Onsager's bound for 45 ions in a round harmonic trap

45 classical point ions move in three dimensions: 15 of kind A (charge q = 1, stiffness s = 1) and 30 of kind B (charge q = 1, stiffness s = 4). A pair at distance r has the energy qq′/r, and the trap gives each particle qsρ²/2, where ρ is its distance from the centre. A charge 10 of the same sign is fixed at the centre. Enclose the lowest energy E₀.

Bounds are rounded outwards (lower ones down, upper ones up). Percentage gaps come from the printed bounds.

Onsager's idea is to smear each charge over a ball of radius a. By Newton's theorem that can only lower the repulsions, and it adds the self-energy 3q²/(5a). The result is a charged fluid, whose energy is convex in its density, so it can't lie below the fluid's equilibrium.

The fluid. A layer that encloses the charge y balances at ρ³ = y/s, and adds (3/2)(sy²)^(1/3) per unit charge, whose integral is 0.9(sy⁵)^(1/3). Stiffer kinds lie inside, with empty gaps between them.
kind | y | ρ | energy
B | 10 to 40 | 1.357 to 2.154 | 602.076
A | 40 to 55 | 3.42 to 3.803 | 294.833
The total is 896.909.

Smearing also raises a particle's trap energy by (3/10)qsa². The two costs are least at a³ = q/s, when the ball has the fluid's density, and then total 0.9q²/a. The table uses the unrounded a.
kind | a | cost each | cost in all
A | 1 | 0.9 | 13.500
B | 0.63 | 1.42866 | 42.860
Subtracting 56.360 gives E₀ ≥ 840.54.

The best of 300 numerical descents gives 840.54 ≤ E₀ ≤ 846.86. Its particles lie at these ρ:
kind | fluid | crystal | 2a | median distance to the nearest particle of any kind
A | 3.42–3.80 | 15 at 3.56–3.57 | 2.00 | 1.96
B | 1.36–2.15 | 30 at 1.76–1.77 | 1.26 | 1.13

Overlapping balls account for 0.1% of the gap (uncertified, from unrounded values): 68 BB pairs within 1.26, the closest at 1.11. The rest is the smeared crystal's energy above the fluid's. Relative to the correlation energy, 50.05, by which the crystal undercuts the 896.909 of the fluid, the gap is 13%. Other shapes, each at its best size, do no better:
smearing | lower bound | gap
hollow spheres | 837.73 | 18%
Gaussian clouds | 838.63 | 16%
balls of one radius, 0.693 | 838.49 | 17%

By the virial theorem the trap holds a third of E₀, so in any ground state its energy is between 280.18 and 282.29.